Ground state of 15 particles with the Riesz repulsion 1/r² on a spherical cap

15 identical classical particles lie on the part z ≥ −1/2 of the sphere ρ² + z² = 1 (ρ is the distance from the z axis). Each of the 105 pairs adds v = 1/r², with r the straight-line distance. Enclose the lowest energy E₀ over all configurations.

Bounds, including the cost of any other n, are rounded outwards (lower ones down, upper ones up) after allowing for numerical error, which can move even a round value. Gaps come from the printed bounds.

The tangent in r² at r = 1.46 gives v ≥ 0.93826 − 0.22009r² (rounded outwards). All points lie in a ball of squared radius 1, so Σ_pairs r² ≤ 225, and E₀ ≥ 48.9. A regular 15-gon at ρ = 1 has the distances 0.416, 0.813, 1.176, 1.486, 1.732, 1.902, 1.989. Unrounded, they give v = 5.7834, 1.5112, 0.72361, 0.45268, 0.33333, 0.27639, 0.25276, so E₀ ≤ 140.1.

The best of 600 numerical descents (point group C3v), with its particles grouped by place on the meridian, and with distances and energies from the unrounded positions:
particles | ρ | z | azimuths φ (°) | nearest r | Σv within
3 | 0.51 | 0.86 | 60 180 300 | 0.826 | 3.8475
6 | 0.94 to 0.98 | 0.18 to 0.33 | 0 60 120 180 240 300 | 0.83 to 0.95 | 9.2739
6 | 0.866 | −0.5 | 29 91 149 211 269 331 | 0.83 | 11.7124
Pairs between rows add 14.7467 (1 with 2), 6.6123 (1 with 3), 23.4574 (2 with 3). The total, verified and rounded up, gives E₀ ≤ 69.651.

Let K(x, x′) = Σ_m K_m(s, s′) cos m(φ − φ′), s being the place on the meridian. If each K_m is a positive semidefinite form in a few functions of s, then Σ_ij K, with i = j included, is a sum of squares. Subtracting it and sharing the one-body terms among the pairs gives E₀ ≥ 105 min [v − 2K(x, x′) + W(x) + W(x′)] with W = −K(x, x)/14. With functions adapted to the trial configuration above, a semidefinite program picks K at sampled positions, and the minimum is then bounded rigorously on small cells that cover all positions. Its dual, the relaxed optimum, is a pair distribution that no configuration need have. The table gives its (uncertified) particle count and mean z in zones cut midway between the rows above. Gaps are relative to 15a|v′(a)| = 43.5, with a = 0.830 the median nearest distance.
functions for m = 0, 1, … | relaxed optimum | lower bound | gap | seconds
3 2 1 | 2.51 at 0.81, 5.37 at 0.25, 7.12 at −0.5 | 57.4 | 28% | 4.8
5 3 2 1 1 | 1.2 at 0.88, 5.94 at 0.51, 7.86 at −0.49 | 64.63 | 12% | 4.9
6 4 4 3 2 2 1 | 2.46 at 0.86, 6.13 at 0.32, 6.41 at −0.5 | 69.185 | 1.1% | 5.8
8 7 6 5 5 4 3 2 1 | 2.77 at 0.87, 6.12 at 0.28, 6.11 at −0.5 | 69.590 | 0.14% | 9.4
11 9 8 8 7 7 6 5 4 3 3 2 1 | 2.93 at 0.86, 6.03 at 0.27, 6.04 at −0.5 | 69.622 | 0.067% | 13

A harmonic costs nothing on a thin ring where its own sum vanishes. On the trial's first row of 6, the unrounded angles give Σ_ij cos m(φ − φ′) = 0, 0, 0, 0, 0, 36, 0, 0, 0, 0, 0, 36 for m = 1 to 12. Of the best kernel's gap of 0.029 (with shares from unrounded values), 10% is the trial's Σ_ij K, led by m = 3 (6%). Passing from sampled positions to whole cells loses 66%, and the rest is pairs above the minimum.

The number n of particles with z > cos(13π/48) ≈ 0.659 is 3 in the trial and 2.93 in the best kernel's relaxed optimum. Once n is fixed, pairs with two, one or no particles there can have separate minima. For n = 3 a new kernel gives 3 × 0.673227 + 36 × 0.670635 + 66 × 0.658554 ≥ 69.627. One more kernel is made for n = 0 to 2 together and one for n = 4 to 15 together (42 s in all), and each n takes the best bound from any kernel, the earlier ones included:
n | E, at least
0 | 70.050
1 | 69.953
2 | 69.740
3 | 69.627
4 | 69.881
5 | 70.230
6 to 15 | 70.574
Every ground state thus has n = 3, and any other n costs at least 0.089 more. In all, 69.627 ≤ E₀ ≤ 69.651, a gap of 0.055% against the tangent's 48%.